Two electrons in an oblate quantum dot

Two electrons in a trap with frequencies 1, 1 and 1.8 have the relative Hamiltonian H = p² + ¼[x² + y² + 3.24z²] + λ/r on ℝ³, in oscillator units, with λ = 4. E₁ ≤ E₂ ≤ … are its triplet levels that are odd in z, with angular momentum 0 about that axis.

Bounds, including ρ, are rounded outwards (lower ones down, upper ones up). Gaps come from the printed numbers.

At λ = 0, the levels 1.8(i + ½) + (j + 1), with i odd and j = 0, 2, …, begin with 3.7 at (1, 0), 5.7 at (1, 2), 7.3 at (3, 0), 7.7 at (1, 4), 9.3 at (3, 2) and 9.7 at (1, 6). The tangent 4/r ≥ 6/2.3 − 2r²/2.3³ takes 0.6575 off each squared trap frequency, leaving modes 1.6070 and 0.5852. So E₁ ≥ 5.604 from 2.6087 + 1.5 × 1.6070 + 1 × 0.5852 and E₂ ≥ 6.774 from 2.6087 + 1.5 × 1.6070 + 3 × 0.5852.

Trial functions are rᵏ Y(l, m = 0) exp(−0.325r²), with θ the angle from the z axis and |l| ≤ k ≤ D. H sends rᵏ to [l(l + 1) − k(k + 1)]rᵏ⁻² + λrᵏ⁻¹ + (1.3k + 1.95)rᵏ + (−0.1725 + 0.56 cos²θ)rᵏ⁺², and between l = 1, 3 and 5, cos²θ has diagonal 3/5, 23/45, 59/117 and couplings √(12/175) and √(400/6237).

Levels rise with λ, and if Eₙ₊₁ ≥ ρ, a state with mean η < ρ and variance σ² proves Eₙ ≥ η − σ²/(ρ − η). So start from E₆ ≥ 9.7, and raise λ while the Ritz value of E₅ (D = 28) stays under that.
λ | Ritz values just below η | η − σ²/(ρ − η) | from here on
0.9 | 4.25, 6.12, 7.76, 8.06 | 9.6566 − (1.0×10⁻¹³)/(9.7 − 9.6566) | E₅ ≥ 9.656
4 | 5.92, 7.48, 9.10 | 9.3758 − (6.4×10⁻¹³)/(9.656 − 9.3758) | E₄ ≥ 9.375

At λ = 4, take ρ = 9.375. On the lowest three Ritz vectors, each negative eigenvalue μ of H − ρ against (H − ρ)² gives one of Lehmann's lower bounds ρ + 1/μ, from E₃ down. E₁'s gap is relative to its Coulomb shift 2.22.
D | functions | E₃ | E₂ | E₁ | σ² for E₁ | gap | time
4 | 6 | [7.22, 9.37] | [5.91, 7.89] | [−50.19, 5.97] | 0.15 | 2530% | 7 ms
6 | 12 | [8.40, 9.17] | [7.36, 7.55] | [5.9206, 5.9273] | 0.021 | 0.30% | 10 ms
8 | 20 | [8.79, 9.13] | [7.458, 7.488] | [5.92381, 5.92435] | 0.0017 | 0.024% | 10 ms
12 | 42 | [9.091, 9.103] | [7.48110, 7.48130] | [5.9241638, 5.9241655] | 5.3×10⁻⁶ | 7.7×10⁻⁵% | 30 ms
16 | 72 | [9.101772, 9.101843] | [7.48126858, 7.48126919] | [5.924165056, 5.924165060] | 9.7×10⁻⁹ | 1.8×10⁻⁷% | 50 ms
For E₁ alone, ρ = 6.774 would have served too. E₁'s trial state has weights 0.8517, 0.1382, 0.0096, 0.0005 in l = 1, 3, 5, 7, and under 0.0001 in each other l.